A lower bound worked in full for H₂CAsH₂ with its H1–C–As–H3 dihedral at 90°, (3e, 3o)

The model geometry is Cs, with these bond lengths in Å: C–As 1.91; C–H1, C–H2 1.09; As–H3, As–H4 1.52. Angles: H1–C–As 120°, H3–As–C 97°. Dihedrals: H1–C–As–H3 52°, H2–C–As–H3 −146°. From there the two halves turn rigidly about C–As, until the dihedral H1–C–As–H3 is 90°. H is the Coulomb Hamiltonian of 3 electrons in the 3 natural orbitals of a doublet CASSCF/def2-SVP solution, with 20 inner orbitals kept full.

Orbitals (main atomic weights):
1: σ(C–As); As 4p 41%, C 2p 39%
2: C 2p
3: σ*(C–As); As 4p 44%, C 2p 24%

With E_pq = Σ_σ a†_pσ a_qσ, and leaving out the constant energy of the nuclei and inner orbitals, H = Σ h_pq E_pq + ½ Σ (pq|rs)(E_pq E_rs − δ_qr E_ps). The integrals below, rounded to whole millihartrees (mEh), define this finite model, whose lower bounds say nothing about the continuum. Those not related to them by permutation symmetry are zero.
h₁₁ = −1530, h₂₂ = −1204, h₃₃ = −862, h₁₂ = −23, h₁₃ = 217, h₂₃ = −4
(11|11) = 550, (22|22) = 523, (33|33) = 538, (11|22) = 430, (11|33) = 526, (22|33) = 430
(12|12) = 37, (13|13) = 136, (23|23) = 24
(11|12) = 5, (11|13) = −99, (11|23) = −1, (12|13) = −7, (12|22) = 17, (12|23) = −23, (12|33) = 2, (13|22) = −130, (13|23) = −5, (13|33) = −103, (22|23) = 3, (23|33) = 1

Enclose its lowest doublet energy E by a trial state and a certificate short enough to check.

Energy bounds are rounded outwards (lower ones down, upper ones up), and floors on eigenvalues and the certificate's constant are rounded down. Gaps come from the printed energies.

The determinant Φ with occupations |210⟩ has E₀ = 2h₁₁ + h₂₂ + (11|11) + 2(11|22) − (12|12) = −2891. These orthogonal functions have its spin:
E₃₁²Φ/2, with coupling to Φ (13|13) = 136, lies −2h₁₁ + 2h₃₃ − (11|11) + (33|33) − 2(11|22) + 2(22|33) + (12|12) − (23|23) = 1337 above it
E₃₂E₂₁Φ, with squared norm 2 and coupling to Φ h₁₃ + (11|13) + (12|23) + (13|22) = −35
On Φ and these, H − E₀ has the lower triangle [0; 136, 1337; −35, 30, 1237]. The coefficients 1, −0.1, 0.03 give E ≤ −2891 − 14.9967/1.0118 ≤ −2905.82. Full CI, which is numerically exact, gives E ≤ −2906.395, so the correlation energy E₀ − E is 15.395 mEh.

On 3 electrons, H is a sum over pairs of K = (h + h′)/2 + v, where h and h′ act on the pair's two electrons and v is their repulsion. A doublet has on average 1.5 singlet and 1.5 triplet pairs. Each costs at least K's lowest eigenvalue for its spin (the D condition). The normalized pair 11 has 2×(−1530)/2 + 550 = −980.0, and 12 has (−1530 − 1204)/2 + 430 ± 37. Here are K's blocks, as rounded lower triangles, each with a floor on its eigenvalues that was proved by exact elimination.
Singlet 11, 12, 13, 22, 23, 33: [−980.0; −9.2, −900.0; 13.4, −10.0, −534.0; 37.0, 7.8, −32.5, −681.0; −9.9, −44.5, −14.5, 1.4, −579.0; 136.0, −7.1, 7.8, 24.0, −1.4, −324.0] ≥ −1011.6
Triplet 12, 13, 23: [−974.0; 4.0, −806.0; −1.5, −4.5, −627.0] ≥ −974.2
So E ≥ −1.5×1011.6 − 1.5×974.2 = −2978.7, a gap of 470% of the correlation energy.

Holes give the Q condition. The full shell has the Fock elements F₁₁ = −1530 + 550 + 2×430 − 37 + 2×526 − 136 = 759, F₂₂ = −1204 + 523 + 2×430 − 37 + 2×430 − 24 = 978, F₃₃ = −862 + 538 + 2×526 − 136 + 2×430 − 24 = 1428, F₁₂ = 8, F₁₃ = −222 and F₂₃ = 5, and the energy tr(h + F) = −431. Its 3 holes have −F for h and the same repulsion, and form 1.5 singlet and 1.5 triplet pairs.
Singlet 11, 12, 13, 22, 23, 33: [−209.0; 1.4, −401.5; 17.0, −10.5, −431.5; 37.0, 18.4, −32.5, −455.0; −9.9, −42.0, −7.0, 0.7, −749.0; 136.0, −7.1, 11.3, 24.0, −2.1, −890.0] ≥ −917.1
Triplet 12, 13, 23: [−475.5; 3.5, −703.5; −4.0, 3.0, −797.0] ≥ −797.2
So E ≥ −431 − 1.5×917.1 − 1.5×797.2 ≥ −3002.5, a gap of 624%.

Subtracting squares first does better. Let γ_pq = ⟨E_pq⟩ and Γ_pq,rs = Σ_στ ⟨a†_pσ a†_qτ a_sτ a_rσ⟩ = Γ_qp,sr = Γ_rs,pq in a real state, so that ⟨H⟩ = Σ h_pq γ_pq + ½ Σ (pr|qs) Γ_pq,rs. ‖B‖² is ⟨B†B⟩ summed over any spin components, P†_pq = a†_p↑a†_q↓ + a†_q↑a†_p↓ (one term if p = q), and σ_pq = a†_p σ a_q with Pauli's matrices.
s₁ = ‖P†₁₃ + 0.1P†₁₁ − 0.05P†₁₂ + 0.01P†₃₃‖² = 2.0151 − 1.0125γ₁₁ − 0.0025γ₂₂ − 1.0001γ₃₃ + 0.01γ₁₂ − 0.22γ₁₃ + 0.1γ₂₃ + 0.005Γ₁₁,₁₁ + 0.0025Γ₁₂,₁₂ + 0.0025Γ₁₂,₂₁ + Γ₁₃,₁₃ + Γ₁₃,₃₁ + 0.00005Γ₃₃,₃₃ − 0.01Γ₁₁,₁₂ + 0.2Γ₁₁,₁₃ + 0.001Γ₁₁,₃₃ − 0.1Γ₁₂,₁₃ − 0.1Γ₁₂,₃₁ − 0.001Γ₁₂,₃₃ + 0.02Γ₁₃,₃₃
s₂ = ‖P†₁₂ − 0.85P†₁₁ + 0.14P†₁₃ − 0.1P†₃₃‖² = 2.7717 − 1.7421γ₁₁ − γ₂₂ − 0.0296γ₃₃ + 1.7γ₁₂ + 0.266γ₁₃ − 0.28γ₂₃ + 0.36125Γ₁₁,₁₁ + Γ₁₂,₁₂ + Γ₁₂,₂₁ + 0.0196Γ₁₃,₁₃ + 0.0196Γ₁₃,₃₁ + 0.005Γ₃₃,₃₃ − 1.7Γ₁₁,₁₂ − 0.238Γ₁₁,₁₃ + 0.085Γ₁₁,₃₃ + 0.28Γ₁₂,₁₃ + 0.28Γ₁₂,₃₁ − 0.2Γ₁₂,₃₃ − 0.028Γ₁₃,₃₃
s₃ = ‖σ₁₃ − 0.1σ₃₁ + 0.06σ₂₂ + 0.02σ₂₁‖² = 0.0312γ₁₁ + 0.0108γ₂₂ + 3γ₃₃ + 0.0072γ₁₂ − 0.0008Γ₁₂,₁₂ − 0.0004Γ₁₂,₂₁ − 2.02Γ₁₃,₁₃ − 1.01Γ₁₃,₃₁ − 0.0108Γ₂₂,₂₂ − 0.12Γ₁₁,₂₃ + 0.6Γ₁₁,₃₃ + 0.008Γ₁₂,₁₃ − 0.0072Γ₁₂,₂₂ − 0.216Γ₁₂,₂₃ + 0.004Γ₁₂,₃₁ − 0.108Γ₁₂,₃₂
s₄ = ‖P†₁₁ + 0.99P†₂₂ + 0.1P†₃₃‖² = 1.9901 − γ₁₁ − 0.9801γ₂₂ − 0.01γ₃₃ + 0.5Γ₁₁,₁₁ + 0.49005Γ₂₂,₂₂ + 0.005Γ₃₃,₃₃ + 0.99Γ₁₁,₂₂ + 0.1Γ₁₁,₃₃ + 0.099Γ₂₂,₃₃
s₅ = ‖σ₁₃ − 0.1σ₃₁ + 0.06σ₂₂ + 0.02σ₃₂‖² = 0.03γ₁₁ + 0.012γ₂₂ + 3γ₃₃ − 0.012γ₁₂ − 2.02Γ₁₃,₁₃ − 1.01Γ₁₃,₃₁ − 0.0108Γ₂₂,₂₂ − 0.0008Γ₂₃,₂₃ − 0.0004Γ₂₃,₃₂ + 0.6Γ₁₁,₃₃ − 0.216Γ₁₂,₂₃ − 0.108Γ₁₂,₃₂ − 0.12Γ₁₂,₃₃ + 0.008Γ₁₃,₂₃ + 0.004Γ₁₃,₃₂ − 0.0072Γ₂₂,₂₃

In ⟨H⟩ − 187.5s₁ − 15s₂ − 115.8s₃ − 35s₄ − 88.6s₅, these coefficients change:
constant: −2.0151×187.5 − 2.7717×15 − 1.9901×35 ≥ −489.07
γ₁₁: −1530 + 1.0125×187.5 + 1.7421×15 − 0.0312×115.8 + 35 − 0.03×88.6 ≈ −1285.3
γ₂₂: −1204 + 0.0025×187.5 + 15 − 0.0108×115.8 + 0.9801×35 − 0.012×88.6 ≈ −1156.54
γ₃₃: −862 + 1.0001×187.5 + 0.0296×15 − 3×115.8 + 0.01×35 − 3×88.6 ≈ −1286.89
γ₁₂: −46 − 0.01×187.5 − 1.7×15 − 0.0072×115.8 + 0.012×88.6 ≈ −73.15
γ₁₃: 434 + 0.22×187.5 − 0.266×15 = 471.26
γ₂₃: −8 − 0.1×187.5 + 0.28×15 = −22.55
Γ₁₁,₁₁: 275 − 0.005×187.5 − 0.36125×15 − 0.5×35 ≈ 251.14
Γ₁₂,₁₂: 430 − 0.0025×187.5 − 15 + 0.0008×115.8 ≈ 414.62
Γ₁₂,₂₁: 37 − 0.0025×187.5 − 15 + 0.0004×115.8 ≈ 21.58
Γ₁₃,₁₃: 526 − 187.5 − 0.0196×15 + 2.02×115.8 + 2.02×88.6 ≈ 751.09
Γ₁₃,₃₁: 136 − 187.5 − 0.0196×15 + 1.01×115.8 + 1.01×88.6 = 154.65
Γ₂₂,₂₂: 261.5 + 0.0108×115.8 − 0.49005×35 + 0.0108×88.6 ≈ 246.56
Γ₂₃,₂₃: 430 + 0.0008×88.6 ≈ 430.07
Γ₂₃,₃₂: 24 + 0.0004×88.6 ≈ 24.04
Γ₃₃,₃₃: 269 − 0.00005×187.5 − 0.005×15 − 0.005×35 ≈ 268.74
Γ₁₁,₁₂: 10 + 0.01×187.5 + 1.7×15 ≈ 37.38
Γ₁₁,₁₃: −198 − 0.2×187.5 + 0.238×15 = −231.93
Γ₁₁,₂₂: 37 − 0.99×35 = 2.35
Γ₁₁,₂₃: −14 + 0.12×115.8 ≈ −0.1
Γ₁₁,₃₃: 136 − 0.001×187.5 − 0.085×15 − 0.6×115.8 − 0.1×35 − 0.6×88.6 ≈ 8.4
Γ₁₂,₁₃: −2 + 0.1×187.5 − 0.28×15 − 0.008×115.8 ≈ 11.62
Γ₁₂,₂₂: 34 + 0.0072×115.8 ≈ 34.83
Γ₁₂,₂₃: −46 + 0.216×115.8 + 0.216×88.6 ≈ −1.85
Γ₁₂,₃₁: −14 + 0.1×187.5 − 0.28×15 − 0.004×115.8 ≈ 0.09
Γ₁₂,₃₂: −260 + 0.108×115.8 + 0.108×88.6 ≈ −237.92
Γ₁₂,₃₃: −10 + 0.001×187.5 + 0.2×15 + 0.12×88.6 ≈ 3.82
Γ₁₃,₂₃: 4 − 0.008×88.6 ≈ 3.29
Γ₁₃,₃₂: −10 − 0.004×88.6 ≈ −10.35
Γ₁₃,₃₃: −206 − 0.02×187.5 + 0.028×15 = −209.33
Γ₂₂,₂₃: 6 + 0.0072×88.6 ≈ 6.64
Γ₂₂,₃₃: 24 − 0.099×35 ≈ 20.54
Sharing each, unrounded, among its equal moments gives new integrals, and a new K.
Singlet 11, 12, 13, 22, 23, 33: [−783.01; 0.57, −784.72; 2.62, 0.22, −380.35; 2.35, −1.23, −32.53, −663.43; −0.07, −2.07, −21.82, −3.28, −767.61; 8.40, 2.70, 18.60, 20.54, −6.56, −749.41] ≥ −785.19
Triplet 12, 13, 23: [−827.87; 0.13, −689.65; 0.22, −11.46, −815.68] ≥ −827.88
So E ≥ −489.07 − 1.5×785.19 − 1.5×827.88 ≥ −2908.68, a gap of 15%, and with the short trial state −2908.68 ≤ E ≤ −2905.82.

What each square buys, with the weights optimized afresh each time:
square | E ≥ with those up to it | E ≥ with all but it
s₁ | −2942.2 | −2941.8
s₂ | −2927.6 | −2920.6
s₃ | −2917.6 | −2911.7
s₄ | −2910.7 | −2916.0
s₅ | −2908.7 | −2910.7

A semidefinite program over all squares of aa, a†a† and a†a (DQG) certifies −2907.010 (a gap of 4.0%, in 0.03 s). Adding T1 and T2′, the sums of two squares of cubic operators whose three-electron terms cancel, gives −2906.396 (exact but for rounding).